Bounds on the lowest ²B₂ and ⁴B₂ levels of LiHe₂⁴⁺ (isosceles triangle with apex angle 120°, R = 2 bohr)

Three electrons move in the continuum around fixed nuclei: He(1) and He(2) are each a distance R from Li, at an angle of 120°, where R = 2. In atomic units Ĥ = h₁ + h₂ + h₃ + 1/r₁₂ + 1/r₁₃ + 1/r₂₃, with h = −∇²/2 − 2/r_He(1) − 3/r_Li − 2/r_He(2). Energies omit the nuclear repulsion, 2·6/2 + 4/3.464 ≈ 7.155. The point group is C2v, with He(1) at (0, 1.73, −0.43), Li at (0, 0, 0.57) and He(2) at (0, −1.73, −0.43). In each of the sectors ²B₂ (transforming like y) and ⁴B₂, the levels are E₀ ≤ E₁ ≤ …, with each multiplet counted once. Enclose E₀.

Bounds are rounded outwards (lower ones and ρ down, upper ones up). Percentage gaps come from the printed numbers.

The simplest bound unites the centres. With the hydrogen-like g_A = −∇²/2 − 7/r_A, h = (2/7)g_He(1) + (3/7)g_Li + (2/7)g_He(2), so dropping the repulsion and filling each g's shells gives at least −55.125 for doublets (1s² 2s) and −36.75 for quartets (1s 2s 2p). The states of h below −1.14 are counted by the eigenvalues above 1 of its Birman–Schwinger kernel. Expanding that in 1950 Sturmians, with a bound on the rest, shows that eigenvalue number 29 is at most 0.991, so there are only 28: 12×a₁ + 7×b₂ + 6×b₁ + 3×a₂. Gaussian orbitals |i⟩ approximate those, and 3×b₂ + 4×a₁ + 2×b₁ + a₂ more allow for correlation. Bounds on their residuals prove h ≥ Σ eᵢ|i⟩⟨i| − 1.14(1 − P), where P projects on all 38. These are the main ones used below, with their radius about the centre of charge, their mean inverse distance from each kind of centre (which shows where they sit) and their e:

orbital | √⟨r²⟩ | ⟨1/r_He(1)⟩ | ⟨1/r_Li⟩ | e
1a₁ | 0.796 | 0.51 | 2.99 | −6.522
1b₂ | 1.80 | 1.14 | 0.57 | −4.182
2a₁ | 1.80 | 1.13 | 0.62 | −4.154
1b₁ | 1.57 | 0.48 | 0.83 | −2.932
3a₁ | 1.6 | 0.59 | 0.81 | −2.905
2b₂ | 1.7 | 0.64 | 0.85 | −2.702
4a₁ | 2.0 | 0.49 | 0.88 | −2.551
1a₂ | 2.2 | 0.51 | 0.50 | −2.191
3b₂ | 2.5 | 0.52 | 0.49 | −2.039

Without repulsion a configuration has its bare energy, the sum of its e. Bazley's projection restores part of the repulsion: by Cauchy–Schwarz, 1/r₁₂ is at least the operator that is (Q r₁₂ Q)⁻¹ on a set Q of orbital pairs and 0 elsewhere. One use of it is to split Ĥ into pairs, as half the sum of hᵢ + hⱼ + 2/rᵢⱼ. Each term is then above −9.656 (³B₂) as a triplet and −10.161 (¹A₁) as a singlet. That gives (3/4)(−9.656 − 10.161) ≥ −14.863 for doublets, which have on average 3/2 pairs of each kind, and (3/2)(−9.656) ≥ −14.484 for quartets, whose three pairs are all triplets. With the three projected repulsions kept together, a state with an electron outside P is only known to lie above the other two electrons' bound plus that electron's −1.14. That is a ceiling on the bounds, at −11.482 − 1.14 = −12.622 for doublets and −10.170 − 1.14 = −11.310 for quartets. With all pairs in Q, the sectors with the lowest bounds are:

sector | lowest configuration | bare | configurations | E₀ ≥
²B₂ | (1a₁)² 1b₂ | −6.522 − 6.522 − 4.182 = −17.226 | 4714 | −14.612
²A₁ | (1a₁)² 2a₁ | −6.522 − 6.522 − 4.154 = −17.198 | 4880 | −14.569
²B₁ | (1a₁)² 1b₁ | −6.522 − 6.522 − 2.932 = −15.976 | 4424 | −13.137
²A₂ | (1a₁)² 1a₂ | −6.522 − 6.522 − 2.191 = −15.235 | 4260 | −12.777
⁴B₂ | 1a₁ 1b₂ 2a₁ | −6.522 − 4.182 − 4.154 = −14.858 | 2172 | −13.481
⁴A₂ | 1a₁ 1b₂ 1b₁ | −6.522 − 4.182 − 2.932 = −13.636 | 2056 | −11.989
⁴B₁ | 1a₁ 2a₁ 1b₁ | −6.522 − 4.154 − 2.932 = −13.608 | 2064 | −11.971
⁴A₁ | 1a₁ 2a₁ 3a₁ | −6.522 − 4.154 − 2.905 = −13.581 | 2144 | −11.942

The next bare energies in ²B₂ are (1a₁)² 2b₂ at −15.746, (1a₁)² 3b₂ at −15.083 and 1a₁ 1b₂ 2a₁ at −14.858. The next bare energies in ⁴B₂ are 1a₁ 1b₂ 3a₁ at −13.609, 1a₁ 2a₁ 2b₂ at −13.378 and 1a₁ 1b₂ 4a₁ at −13.255. With Q limited to pairs of the lowest orbitals (45 s in all), the ceiling and the first two levels' bounds are:

orbitals | ²B₂ ceiling | E₀ ≥ | E₁ ≥ | ⁴B₂ ceiling | E₀ ≥ | E₁ ≥
2 | −12.824 | −14.855 | −14.387 | −11.817 | −14.356 | −13.380
3 | −12.807 | −14.837 | −14.370 | −11.340 | −13.542 | −13.106
4 | −12.805 | −14.834 | −14.368 | −11.340 | −13.542 | −13.106
6 | −12.797 | −14.808 | −13.697 | −11.325 | −13.520 | −12.737
9 | −12.758 | −14.767 | −13.658 | −11.324 | −13.511 | −12.200
13 | −12.753 | −14.753 | −13.454 | −11.318 | −13.499 | −12.003
28 | −12.737 | −14.734 | −13.445 | −11.315 | −13.493 | −11.985
33 | −12.719 | −14.713 | −13.440 | −11.313 | −13.488 | −11.972
38 | −12.622 | −14.612 | −13.424 | −11.310 | −13.481 | −11.958

For a normalized ψ of K symmetrized correlated Gaussians, λ = ⟨Ĥ⟩ is an upper bound and r = (Ĥ − λ)ψ is the residual. If λ < ρ ≤ E₁, then (Ĥ − E₀)(Ĥ − ρ) ≥ 0, which gives Temple's E₀ ≥ λ − ‖r‖²/(ρ − λ). Even with half its kinetic energy, h is certified to stay above −12.9. So with T the electrons' kinetic energy and any s > 0, Ĥ + c ≥ (T + s)/2 for c = 38.7 + s/2. Dividing the product by Ĥ + c discounts the residual's short wavelengths, and gives the weighted bound E₀ ≥ λ − μ(ρ + c)/(ρ − λ) for a certified μ ≥ 2⟨r|(T + s)⁻¹|r⟩. Both norms are rounded up far enough to cover the rounding of λ.

²B₂ has ρ = −13.424, s = 10 and c = 43.7:

K | λ | ‖r‖² | μ | Temple's bound | weighted bound | seconds
4 | −14.223 | 30.2 | 0.254 | −52.1 | −23.848 | 0.3
8 | −14.335 | 22.8 | 0.0994 | −39.4 | −17.639 | 0.7
16 | −14.380 | 14.3 | 0.0393 | −29.4 | −15.625 | 1.8
32 | −14.399 | 9.60 | 0.0143 | −24.25 | −14.844 | 4.8
64 | −14.404 | 5.19 | 0.00394 | −19.70 | −14.526 | 18
128 | −14.4065 | 2.54 | 0.000816 | −17.00 | −14.4317 | 70
256 | −14.40680 | 1.28 | 0.000176 | −15.71 | −14.41223 | 290

In the last row ρ − λ = 0.98280, so the weighted bound subtracts 0.000176·30.276/0.98280 ≤ 0.00543.

⁴B₂ has ρ = −11.958, s = 10 and c = 43.7:

K | λ | ‖r‖² | μ | Temple's bound | weighted bound | seconds
4 | −13.232 | 25.4 | 0.223 | −33.2 | −18.789 | 0.3
8 | −13.333 | 17.9 | 0.0741 | −26.4 | −15.044 | 0.8
16 | −13.366 | 9.04 | 0.0189 | −19.79 | −13.793 | 1.9
32 | −13.375 | 5.56 | 0.00479 | −17.30 | −13.483 | 5.5
64 | −13.3779 | 3.10 | 0.00103 | −15.57 | −13.4010 | 20
128 | −13.37840 | 1.77 | 0.000257 | −14.63 | −13.38415 | 70
256 | −13.37849 | 0.715 | 4.73×10⁻⁵ | −13.882 | −13.37955 | 290

In the last row ρ − λ = 1.42049, so the weighted bound subtracts 4.73×10⁻⁵·31.742/1.42049 ≤ 0.00106.

Here are the lower bounds together. In brackets is each one's gap to the best upper bound, relative to the ionization energy (the ion's ground energy, from a separate trial function, less this level's upper bound: −11.325 + 14.406 = 3.081 for ²B₂) and the mean electron repulsion (1.356 for ⁴B₂).

method | ²B₂ | ⁴B₂
united centres | −55.125 (1322%) | −36.75 (1724%)
bare | −17.226 (92%) | −14.858 (109%)
pairs | −14.863 (15%) | −14.484 (82%)
Bazley, 38 orbitals | −14.612 (6.7%) | −13.481 (7.6%)
Temple | −15.71 (42%) | −13.882 (37%)
weighted | −14.41223 (0.18%) | −13.37955 (0.078%)
E₀ ∈ | [−14.41223, −14.40680] | [−13.37955, −13.37849]

⁴B₂ − ²B₂ is in [1.02725, 1.03374], and the first row whose bound on ⁴B₂ proves that order is "Bazley, 38 orbitals". Adding at least 7.154 for the centres puts ²B₂ above −7.259, at least 1.963 above separated ground-state Li⁺ + He⁺ + He²⁺ (at most −(3 − 5/16)² − 2 ≤ −9.222, by a screened 1s² trial function). Adding at least 7.154 for the centres puts ⁴B₂ above −6.226, at least 2.274 above separated ground-state Li²⁺ + He⁺ + He⁺ (−9/2 − 2 − 2 = −8.5). With only ²A₁ ≥ −14.569 from Bazley's projection, this does not prove ²B₂ to be the lowest doublet. The lowest quartet is ⁴B₂, as the same methods give ⁴A₂ ≥ −11.989, ⁴B₁ ≥ −11.971 and ⁴A₁ ≥ −11.942. The last trial functions have these means, which are not bounds (Σ runs over the electrons or their pairs, and equivalent centres are averaged):

state | kinetic energy | r₁₂ | Σ1/rᵢⱼ | Σ1/r_He(1) | Σ1/r_Li
²B₂ | 9.140 | 1.75 | 2.521 | 2.195 | 5.763
⁴B₂ | 8.756 | 2.52 | 1.356 | 2.803 | 4.093